Lower bounds from spin-reflection positivity for a ring of 9 sites with bonds to first and second neighbours in the attractive Hubbard model

The nine sites have one orbital each, and the 18 bonds are 1–2–…–9, 1–3, 1–8, 1–9, 2–4, 2–9, 3–5, 4–6, 5–7, 6–8 and 7–9. The Hamiltonian is H = −t Σ hᵢⱼ + U Σ nᵢ↑nᵢ↓, where hᵢⱼ = Σσ (c†ᵢσ cⱼσ + h.c.) hops along a bond. Here t = −1 and U = −8, so energies are in units of |t|.

E(N) is the lowest energy of this finite lattice model with N electrons. We certify E(4) and its even neighbours.

Bounds are rounded outwards (lower ones down, upper ones up), unless marked ≈. Differences and percentages come from the printed numbers, and errors marked < are rounded up.

Every multiplet of 4 electrons has a state with two of each spin. Its amplitudes form a 36×36 matrix W, indexed by the up and down occupations a and b. H acts as L(W) = TW + WT + D∘W, where T is the one-body operator for two spinless fermions, ∘ multiplies entries and D(a, b) = −8a·b. So D is minus a Gram matrix.

Replacing a Hermitian W by |W| can't raise that term and changes no other, so some lowest state has W₀ ⪰ 0 (Lieb). If W ≻ 0 and L(W) ⪰ eW, then E(4) tr(W₀W) = tr(W₀L(W)) ≥ e tr(W₀W). This matrix form of Barta's bound needs only 36×36 factorizations for 1,296 amplitudes. The one-electron levels are −2 (twice), −1.532 (twice), −0.347 (twice), 1.879 (twice) and 4. W = 1 has L(W) = 2T − 16, so the lowest two give e ≈ 2×(−4.000) − 16 = −24.000. The best determinant found gives −17.70324 and a converged Lanczos vector −18.66141. Errors below are measured from the latter, as shares of the correlation energy between the two, 0.95817.

The matrix exp(−βT) is a number-projected BCS state, and multiplying its entries by exp(−gD), a Gutzwiller factor, keeps it positive. With tr W² = 1 and δ = 10⁻⁷ added to the diagonal, the largest e and the Rayleigh quotient bracket E(4) (a dash is below −100):

β | g = 0 | g = 0.05 | g = 0.1 | g = 0.2 | g = 0.3
0.1 | [−21.4, −17.96] | [−22.2, −17.4] | [−22.7, −17.0] | [−23.4, −16.5] | [−23.8, −16.2]
0.2 | [−19.9, −18.571] | [−20.7, −18.25] | [−21.6, −17.75] | [−22.8, −16.9] | [−23.5, −16.4]
0.3 | [−36, −18.44] | [−19.53, −18.577] | [−20.7, −18.18] | [−22.3, −17.2] | [−23.2, −16.5]
0.5 | [–, −17.5] | [−24.2, −18.55] | [−19.34, −18.54] | [−21.4, −17.5] | [−22.7, −16.7]
1 | [–, −15.7] | [−36, −17.75] | [−22.1, −18.48] | [−20.4, −17.92] | [−21.9, −17.0]
2 | [–, −14.1] | [−41, −16.5] | [−27.6, −17.84] | [−22.1, −17.95] | [−21.6, −17.1]

The best lower bound here, at β = 0.5 and g = 0.1, errs by 71%, and the best upper bound, at β = 0.3 and g = 0.05, by 8.8%. Lanczos vectors grown from W = 1 needn't be positive, so δ is tuned for their lower bounds.

steps | least eigenvalue of W | δ | E(4) ≥ | error | E(4) ≤ | error
4 | 0.04 | 0.01 | −19.07 | 43% | −18.630 | 3.3%
8 | 0.04 | 0.003 | −18.81 | 16% | −18.6591 | 0.24%
12 | 0.04 | 0.001 | −18.717 | 5.8% | −18.66124 | 0.018%
16 | 0.04 | 3×10⁻⁴ | −18.6686 | 0.75% | −18.66141 | <0.002%

After 34 Lanczos steps, W's eigenvalues begin 0.333, 0.306, 0.306, 0.292 and 0.292. With δ = 10⁻⁷ it proves −18.66142 ≤ E(4) ≤ −18.66141, in <0.01 s. Other sectors go the same way.

N | size of W | free electrons | E(N) ≥ | E(N) ≤ | E(N) − E(N − 2)
2 | 9 | −4.000 | −9.4016 | −9.4014 | –
4 | 36 | −8.000 | −18.6615 | −18.6614 | [−9.2601, −9.2598]
6 | 84 | −11.064 | −27.7424 | −27.7423 | [−9.0810, −9.0808]
8 | 126 | −14.128 | −36.5898 | −36.5897 | [−8.8475, −8.8473]

So at N = 4 the next pair costs 0.1788 to 0.1793 more than the last, against 0.936 for free electrons.